Frustrated array of π junctions on the pyrochlore lattice: moment bootstrap

On the infinite pyrochlore lattice (corner-sharing tetrahedra), each site has a phase θ and an integer charge n = −i∂/∂θ. A site has 6 neighbours. With θ_ij = θ_i − θ_j,
H = ½ Σ n_i² + ¼ Σ_⟨ij⟩ cos θ_ij.
Bound the ground-state energy per site, e.

Bounds and proved ranges are rounded outwards (lower ends down, upper ends up). Gaps come from the rounded bounds.

A first lower bound is an uncertainty relation. Let C + iS = −¼ Σ_j exp i(θ − θ_j) around a site, so that C² + S² ≤ 9/4. For A = n − i(1/2)S, A†A ≥ 0 reads n² ≥ ½C − ¼S². A site's energy is at least ½n² − ½C ≥ (1/8)C² − ¼C − 9/32, so e ≥ −13/32.

Trial states give the upper bounds 0.0001 from a mean-field product with |⟨exp iθ⟩| = 0.001; −0.0306 from a product of clusters of 4 sites.

The bootstrap works with the moments of a large periodic lattice's ground state, which stays a ground state when averaged over the space group, complex conjugation, the global phase and (θ, n) → (−θ, −n). Let 1 be a neighbour of site 0, with a prime for another such neighbour, and average over the choices. Products are Weyl-ordered. Then
e = ½⟨n²⟩ + ¾⟨cos(θ₀ − θ₁)⟩.
Minimizing this under constraints that the ground state obeys gives a lower bound. For any operators O, the matrix ⟨O†O′⟩ is positive (positivity), and ⟨[H, O]⟩ = 0 (stationarity). As no O can lower the energy, the matrix G(O, O′) = ½⟨O†[H, O′] + O′†[H, O]⟩ is positive too (stability). For example,
⟨[H, n₀ exp i(θ₀ − θ₁)]⟩ = 1/8 + (5/8)⟨cos(θ₁ − θ₁′)⟩ − ⟨n₀n₁ cos(θ₀ − θ₁)⟩ + ⟨n₀² cos(θ₀ − θ₁)⟩ − (1/8)⟨cos(2θ₀ − 2θ₁)⟩ − (5/8)⟨cos(2θ₀ − θ₁ − θ₁′)⟩ = 0
G(n, n) = −¾⟨cos(θ₀ − θ₁)⟩
G(exp(iθ), exp(iθ)) = 1/2
G(n exp(iθ), n exp(iθ)) = 1/8 + (3/2)⟨n²⟩ − ¾⟨cos(θ₀ − θ₁)⟩
G(exp(iθ), n exp(iθ)) = 1/4 + ⟨n²⟩

The first rung is positivity for the operators 1, n₀, and n_j and exp ±iθ_0j for the 6 neighbours j of site 0. Later rungs add stationarity and stability, which grow with the moments in use, and these groups of operators (not counting any that the first rung has):
phases (25 operators): exp iθ within two steps
far (66 operators): n and exp iθ_ij on bonds with an end within one step
two-step (66 operators): exp iθ_ik for two-step paths ijk that contain site 0
doubles (12 operators): exp 2iθ_ij on bonds at site 0
kicks (38 operators): exp iθ_i times 1, n_i, n_j or exp iθ_ij on the same bonds
currents (24 operators): n_i exp ±iθ_ij there
Each dual certificate is checked in interval arithmetic. Its residual is controlled by a priori bounds from ⟨n²⟩ ≤ 1.6, which holds because e is at most the energy of n = 0.

Each row keeps the earlier constraints. Where there was a choice, the first column shows the gap that each candidate would leave, and the best was taken. Gaps to −0.0306 are relative to the best trial state's gain over the state n = 0, which is 0.0306.
gap if added | added | moments | largest matrix | e ≥ | gap | seconds (other candidates excluded)
– | first rung | 11 | 20 | −0.1154 | 277% | 0.01
phases 277%, far 266%, two-step 215%, doubles 277%, kicks 156%, currents 159%, stationarity 277%, stability 277% | kicks | 33 | 38 | −0.0784 | 156% | 0.02
phases 156%, far 156%, two-step 156%, doubles 156%, currents 156%, stationarity 155%, stability 156% | stationarity | 33 | 38 | −0.0780 | 155% | 0.03
phases 155%, far 155%, two-step 155%, doubles 155%, currents 150%, stability 152% | currents | 44 | 44 | −0.0764 | 150% | 0.04
phases 150%, far 147%, two-step 143%, doubles 147%, stability 141% | stability | 132 | 44 | −0.0737 | 141% | 0.2
phases 138%, far 139%, two-step 133%, doubles 138% | two-step | 318 | 110 | −0.0714 | 133% | 1
phases 133%, far 133%, doubles 131% | doubles | 370 | 122 | −0.0707 | 131% | 1
phases 130%, far 131% | phases | 452 | 122 | −0.0705 | 130% | 1
– | far | 677 | 176 | −0.0705 | 130% | 3
The last rung has 68 stationarity equations. Its gap is 146% without currents, 140% without stability, 133% without stationarity, 133% without two-step, 133% without doubles, 131% without phases, 131% without kicks and still 130% without far.

Some optimal moments of the first and last rungs follow. They are uncertified, and quantities at an optimum use their unrounded values. Extremizing a moment on the last rung, with the energy held below the best trial state's, proves a range for it. A dash marks a first-rung moment that isn't in e.
moment | first rung | last rung | proved range
⟨n²⟩ | 0.09 | 0.11 | 0.05 to 0.24
⟨cos(θ₀ − θ₁)⟩ | −0.21 | −0.16 | −0.20 to −0.08
⟨n₀n₁⟩ | – | −0.02 | −0.06 to 0.07
⟨cos(2θ₀ − 2θ₁)⟩ | – | 0.04 | −0.10 to 0.12
At the last optimum, G(exp(iθ), n exp(iθ))² ≤ G(exp(iθ), exp(iθ)) G(n exp(iθ), n exp(iθ)) reads 0.355² ≤ 0.500 × 0.406. In all, −0.0705 ≤ e ≤ −0.0306. Fitted to the last rung's moments, the operator A ≈ n₀ + 0.21i Σ_j sin θ_0j + 0.0047i Σ_j sin 2θ_0j has ⟨A†A⟩ = 0.0011 before rounding, against 0.11 for its first term alone, so its square is a nearly tight constraint.

With kicks, stationarity, currents, stability and two-step added, at other Josephson couplings:
factor | e ≥ | trial state's e | ⟨n²⟩
1/4 | −0.0054 | −0.0025 | 0.008 to 0.023
1/2 | −0.021 | −0.009 | 0.022 to 0.086
2 | −0.22 | −0.10 | 0.09 to 0.50
4 | −0.57 | −0.40 | 0.19 to 0.71